Lowest energy at 2 flux quanta per cell in a hexagonal lattice with plane group p3m1

A spinless charge in the infinite plane has H = (−i∇ − A)² + V, with

V = 0.1 C₁ + 0.1 C₂ − 0.05 C₃
C₁ = cos x + cos y + cos(x − y)
C₂ = sin x − sin y − sin(x − y)
C₃ = sin 2x − sin 2y − sin(2x − 2y)

The coordinates are the phases bᵢ·r of the cell's reciprocal basis, so ∇² = ∂x² + ∂x∂y + ∂y², with energies in units of ħ²b₁²/2m. Reciprocal vectors G = (h, j) have integer entries, and |G|² = h² + hj + j². Lengths are in units of 1/b₁. The field B = curl A is uniform, and B times the cell's area is 2π × 2. Bound the bottom E₀ of the spectrum.

Bounds are rounded outwards (lower ones down, upper ones up) unless marked ≈, and the factors exp(−X/2) and √(1 − exp(−X)) below are rounded up. Percentages come from the printed numbers.

The cell's area is 4π²/√0.75, so B ≈ 0.2756644, and without V the Landau levels are (2n + 1)B. Term by term V ≥ −(0.1×3 + 0.1×3 + 0.05×3) = −0.75, and subdividing the cell proves V ≥ v = −0.54. Hence E₀ ≥ B + v ≥ −0.265. By the diamagnetic inequality, E₀ is also at least its value with no field, which plane waves put above −0.036. To mix the two, let K = (−i∇ − A)² ≥ B and write H = 0.6K + (0.4K + V). The bracket is at least the bottom of −0.4∇² + V, which plane waves put above −0.098. So E₀ ≥ 0.6B − 0.098 ≥ 0.067, better than either.

Let P project on the lowest Landau level. It turns a wave exp(iG·r) into exp(−X/2) times a unitary, with X = |G|²/2B. These are the waves of V and V²:

wave | G² | sum of coefficients' sizes ≤ | X | exp(−X/2) ≤
C₁ | 1 | 3 | 1.814 | 0.404
C₂ | 1 | 3 | 1.814 | 0.404
C₃ | 4 | 3 | 7.26 | 0.027
C₄ = cos(2x − y) + cos(x − 2y) + cos(x + y) | 3 | 3 | 5.44 | 0.066
C₅ = cos 2x + cos 2y + cos(2x − 2y) | 4 | 3 | 7.26 | 0.027
C₆ = cos(3x − 2y) + cos(3x − y) + cos(2x − 3y) + cos(2x + y) + cos(x − 3y) + cos(x + 2y) | 7 | 6 | 12.7 | 0.002
C₇ = sin(3x − 2y) − sin(3x − y) + sin(2x − 3y) − sin(2x + y) − sin(x − 3y) + sin(x + 2y) | 7 | 6 | 12.7 | 0.002
C₈ = cos 3x + cos 3y + cos(3x − 3y) | 9 | 3 | 16.3 | 0.001
C₉ = sin 3x − sin 3y − sin(3x − 3y) | 9 | 3 | 16.3 | 0.001
C₁₀ = cos(4x − 2y) + cos(2x − 4y) + cos(2x + 2y) | 12 | 3 | 21.8 | 0.001
C₁₁ = cos 4x + cos 4y + cos(4x − 4y) | 16 | 3 | 29.0 | 0.001

So ‖PVP‖ ≤ 0.3×0.404 + 0.3×0.404 + 0.15×0.027 = 0.24645. Each wave leaks out of the level with amplitude √(1 − exp(−X)), so the squared coupling to higher levels is at most (0.3×0.915 + 0.3×0.915 + 0.15×1)² ≤ 0.4887. It's also at most ‖PV²P‖, and
V² = 0.03375 − 0.005 C₁ − 0.025 C₂ + 0.01 C₃ + 0.03 C₄ − 0.0025 C₅ − 0.005 C₆ + 0.005 C₇ + 0.005 C₈ − 0.005 C₉ + 0.0025 C₁₀ − 0.00125 C₁₁
makes that at most 0.03375 + 0.015×0.404 + 0.075×0.404 + 0.03×0.027 + 0.09×0.066 + 0.0075×0.027 + 0.03×0.002 + 0.03×0.002 + 0.015×0.001 + 0.015×0.001 + 0.0075×0.001 + 0.00375×0.001 ≤ 0.0773. The two blocks of H are at least B − 0.24645 ≥ 0.0292 and 3B + v ≥ 0.2869. The 2×2 matrix with that diagonal and squared coupling 0.0773 gives E₀ ≥ −0.149, which is no improvement. From above, the level's Gaussian state damps each wave by exp(−X). Centred at (4/3, 2/3)π, where C₁ ≈ −1.50, C₂ ≈ −2.60 and C₃ ≈ 2.60, it gives E₀ ≤ 0.209.

The unitaries for (1, 0) and (0, 1) commute up to exp(±2πi × 1/2), so they reduce to 2×2 clock and shift matrices, times phases exp(iθ₁) and exp(iθ₂). Now let P keep N levels. At each θ, Ritz's method gives an upper bound. Any E < (2N + 1)B + v is a lower one if no eigenvalue falls below it on subtracting [PV²P − (PVP)²]/[(2N + 1)B + v − E] (Schur). The best state's energy is stationary in θ, so a grid of half-spacing δ misses it by at most ½Σ|V(G)|(|h| + |j|)²δ² ≈ 1.02δ², an allowance that the lower bounds include.

N | (2N + 1)B + v | E₀ ≥ | E₀ ≤ | width/(B − E₀) | allowance for θ | time
1 | 0.29 | 0.027 | 0.177 | 115% | 0.00087 | 0.7 s
2 | 0.84 | 0.122 | 0.176 | 42% | 0.00087 | 0.7 s
4 | 1.94 | 0.1428 | 0.1485 | 4.4% | 9.6×10⁻⁵ | 1.0 s
8 | 4.15 | 0.14548 | 0.14593 | 0.35% | 1.1×10⁻⁵ | 1.5 s
32 | 17.38 | 0.145613 | 0.145625 | 0.0092% | 1.1×10⁻⁵ | 6.0 s

So 0.145613 ≤ E₀ ≤ 0.145625, and the lattice lowers the energy by between 0.130039 and 0.130052. The lowest level's upper bound alone finds 76% of the proved 0.130039. At other fields:

flux quanta | B | E₀ | B − E₀
0 | 0 | [−0.036, −0.035] | [0.035, 0.036]
1 | 0.1378 | [0.054, 0.056] | [0.081, 0.084]
2 | 0.2756644 | [0.145613, 0.145625] | [0.130039, 0.130052]
4 | 0.5513 | [0.351, 0.352] | [0.199, 0.201]